Ising model on the hyperoctagon lattice, with J₁, J₃ and h

The infinite hyperoctagon lattice has sites (1,0,−1), (0,0,0), (−1,1,0), (0,−1,1), repeated with periods (2,2,2), (2,−2,2) and (−2,2,2), with metric R² = x² + y² + z². Each site has a spin σ = ±1, and H = Σ J σᵢσⱼ − Σ h σᵢ, counting each pair once, with couplings labelled by symmetry class.

class | R² | example | pairs per site
1 | 2 | (0,0,0) to (−1,1,0) | 3/2
3 | 10 | (0,0,0) to (3,1,0) | 3

Bound the ground-state energy per site, E₀, for (J₁, J₃, h) = (3, −1, 1), (5, −2, 8), (1, −1, 2) and (4, −1, 3).

With spatial averages M = ⟨σ⟩ and C = ⟨σᵢσⱼ⟩, the energy per site is E = (3/2)J₁C₁ + 3J₃C₃ − hM. An inequality that holds in every state of a small cluster can be averaged over all the cluster's symmetry images. That makes it a linear constraint on these moments in any configuration, periodic or not. Below, a, b, c, … are the values on a cluster's sites, in order, and brackets give the classes of their pairs. Each step adds a constraint that the last optimum violates, and minimizes E again. The steps were picked from a wider search, with the final certificate known.

For (3, −1, 1), E = −M + (9/2)C₁ − 3C₃. Term by term, E ≥ −17/2 at the moments (M, C₁, C₃) = (1, −1, 1).
On the pair a (0,0,0), b (−1,1,0) [in class 1], L₁ = ⟨(1−a)(1−b)⟩ = 1 − 2M + C₁ ≥ 0. It was −2 at the last optimum; now linear programming gives E ≥ −15/2 at (0, −1, 1).
On the tetrahedron a (2,1,−1), b (−1,1,0), c (0,0,0), d (1,0,−1) [bc, cd, da in class 1; ab in 3], one of a = b, b ≠ c, c ≠ d, d ≠ a must fail. Their failure rates obey (1 − C₃)/2 + 3(1 + C₁)/2 ≥ 1, or L₂ = 2 + 3C₁ − C₃ ≥ 0. It was −2; now E ≥ −29/6 at (1/3, −1/3, 1).
On the tetrahedron a (0,3,1), b (0,0,0), c (3,1,0), d (3,2,1) [cd in 1; ab, bc, da in 3], one of a = b, b = c, c ≠ d, d = a must fail. Their failure rates obey 3(1 − C₃)/2 + (1 + C₁)/2 ≥ 1, or L₃ = 2 + C₁ − 3C₃ ≥ 0. It was −4/3; now E ≥ −4 at (1/4, −1/2, 1/2).
On a (1,0,−1), b (2,1,−1), c (0,0,0), d (−1,1,0), e (0,−1,1), add these lines, whose means follow the arrows:
  −(a + c + d + e) → −4M
  3cd + ab + ac + ce → 6C₁
  −3bd → −3C₃
  ae + de − 2bc → 0, in a further class 2, with R² = 6
Over 2⁵ states the least sum is −5, so L₄ = 5 − 4M + 6C₁ − 3C₃ ≥ 0. It was −1/2; now E ≥ −31/8 at (1/8, −1/2, 1/2).
On a (2,1,−1), b (0,0,0), c (−1,1,0), d (3,1,0), e (−1,2,1), f (3,2,1), g (0,3,1), k (2,2,2), add:
  −2(c + d + e + f) → −8M
  3(ce + df) + 2(ad + bc + eg + fk) → 14C₁
  −(ak + bg) − 2(ac + bd + ek + fg) → −10C₃
  af + be + cg + dk − 2(ab + gk) → 0, in class 2
Over 2⁸ states the least sum is −12, so L₅ = 6 − 4M + 7C₁ − 5C₃ ≥ 0. It was −1/2; now E ≥ −15/4 at (0, −1/2, 1/2).
The certificate is E + 15/4 = (13/16)L₂ + (5/16)L₃ + (1/4)L₅, in which no term is negative. From above, a search of periodic cells suggests σ = −1 only at (0,0,0), (3,1,0), (0,−1,1), (−1,2,1), (−2,2,2), (1,3,2), (1,0,3), (2,1,3), with periods (4,4,0), (4,0,4), (0,4,4) (16-site cell). Per cell 18 of 24 and 12 of 48 pairs are antiparallel, which matches the optimum, so E₀ = −15/4.
Relative to the ordering energy (a uniformly random configuration’s energy minus this one’s), 15/4, the gap went 127%, 100%, 29%, 6.7%, 3.3%, 0, and dropping one constraint reopens it to 29% (L₂), 11% (L₃) or 3.3% (L₅). For general couplings the multipliers are (9J₁ + 6J₃ − 8h)/16 on L₂, (−3J₁ − 18J₃ − 4h)/16 on L₃ and h/4 on L₅. Varying h alone, the proof holds for 0 ≤ h ≤ 9/4.

For (5, −2, 8), E = −8M + (15/2)C₁ − 6C₃. With L₁ to L₅, E ≥ −83/10 at (2/5, −1/5, 3/5).
On a (1,0,−1), b (2,1,−1), c (0,0,0), d (−1,1,0), e (3,1,0), f (0,−1,1), g (−1,2,1), k (1,−1,2), l (2,2,2), add:
  2l − 2(g + k) − 4(b + d) − 6(a + c + f) → −28M
  6(ac + cf) + 4(ab + cd + fk) + 3be + 2dg → 29C₁
  −fg − 2bd − 3(ce + gl) − 4(ak + bl + kl) → −21C₃
  2(ad + af + df) − (cg + el) − 2(bc + ck) → 0, in class 2
  2cl − 2ek → 0, in a further class 4′, with R² = 12
  2gk + bg − 3ef → 0, in a further class 5, with R² = 14
Over 2⁹ states the least sum is −28, so L₆ = 28 − 28M + 29C₁ − 21C₃ ≥ 0. It was −8/5; now E ≥ −8 at (1/2, 0, 2/3).
The certificate is E + 8 = (11/8)L₁ + (11/16)L₃ + (3/16)L₆. Take σ = −1 only at (3,1,0), (0,−1,1), (−1,2,1), with periods (2,2,2), (4,0,−4), (0,4,−4) (12-site cell). Per cell 9 of 18 and 6 of 36 pairs are antiparallel, which matches the optimum, so E₀ = −8.
Relative to the ordering energy, 8, the gap went 3.8%, 0, and dropping one constraint reopens it to 6.3% (L₁), 4.6% (L₃) or 3.8% (L₆). As C₃ = 2/3 − (7/12)L₁ − (5/8)L₃ + (1/24)L₆, any configuration within ε of E₀ has 2/3 − (10/11)ε ≤ C₃ ≤ 2/3 + (2/9)ε.

For (1, −1, 2), E = −2M + (3/2)C₁ − 3C₃. With L₁ to L₆, E ≥ −7/2 at (1, 1, 1).
The certificate is E + 7/2 = L₁ + (1/2)L₃ + (3/2)(1 − C₃). Take σ = +1 everywhere. Per cell 0 of 6 and 0 of 12 pairs are antiparallel, which matches the optimum, so E₀ = −7/2.
Relative to the ordering energy, 7/2, dropping one constraint reopens the gap to 5.2% (L₁) or 7.6% (L₃). For general couplings the multipliers are h/2 on L₁, (3J₁ − h)/2 on L₃ and (3h − 9J₁ − 6J₃)/2 on (1 − C₃). Varying h alone, the proof holds for 1 ≤ h ≤ 3. Below 1 the structure is beaten by σ = −1 only at (3,1,0), (0,−1,1), (−1,2,1), with periods (2,2,2), (4,0,−4), (0,4,−4) (12-site cell), with moments (1/2, 0, 2/3).

For (4, −1, 3), E = −3M + 6C₁ − 3C₃. With L₁ to L₆, E ≥ −24/5 at (1/5, −3/5, 1/5).
On a (1,0,−1), b (2,1,−1), c (0,0,0), d (−1,1,0), e (3,1,0), f (0,−1,1), g (−1,2,1), k (3,2,1), l (0,3,1), m (1,−1,2), o (2,2,2), p (1,3,2), r (1,0,3), s (2,1,3), add:
  −(c + o) − 6(a + d + f + k + p + s) − 7(b + e + g + l + m + r) → −80M
  8(ac + be + cd + cf + gl + ko + mr + op + os) + 7(ab + dg + ek + fm + lp + rs) → 114C₁
  −3(am + bd + es + fg + kl + pr) − 6(bo + ce + cl + cr + go + mo) → −54C₃
  2(ad + af + df + kp + ks + ps) + ae + bk + dl + fr + gp + ms − 3(bc + cg + cm + eo + lo + or) → 0, in class 2
  6co − 2(bl + em + gr) → 0, in class 4′
  bg + bm + el + er + gm + lr − (al + bp + dr + ef + gs + km) → 0, in class 5
Over 2¹⁴ states the least sum is −92, so L₇ = 46 − 40M + 57C₁ − 27C₃ ≥ 0. It was −8/5; now E ≥ −33/7 at (1/7, −4/7, 2/7).
The certificate is E + 33/7 = (27/56)L₂ + (3/14)L₅ + (3/56)L₇. Take σ = −1 only at (1,0,−5), (0,−1,−3), (1,−1,−2), (2,2,−2), (−2,1,−1), (−4,0,0), (0,0,0), (3,1,0), (−1,5,0), (3,5,0), (−1,2,1), (4,3,1), (1,−1,2), (1,3,2), (−3,0,3), (5,0,3), (2,1,3), (2,5,3), (0,3,5), (0,0,8), with periods (4,4,−4), (−4,4,4), (6,−2,6) (48-site cell). Per cell 58 of 72 and 60 of 144 pairs are antiparallel, and the moments are (1/6, −11/18, 1/6), so −33/7 ≤ E₀ ≤ −14/3. The gap, (3/14)·(2/9) = 1/21, comes from L₅ = 2/9. The search did not close it.
Relative to the ordering energy, 14/3, the gap went 2.9%, 1.0%, and dropping one constraint widens it to 12% (L₂), 2.9% (L₅) or 2.9% (L₇). The simpler choice of σ = −1 only where 5x + 2y − z ≡ 0, 1, 8, 10 mod 12 (12-site cell) has moments (1/6, −2/3, 0), so the certificate's nonzero terms are L₅ = 2/3 and L₇ = 4/3, and it lies (3/14)·(2/3) + (3/56)·(4/3) = 3/14 above the lower bound.

The searches whose results were kept took 2 s.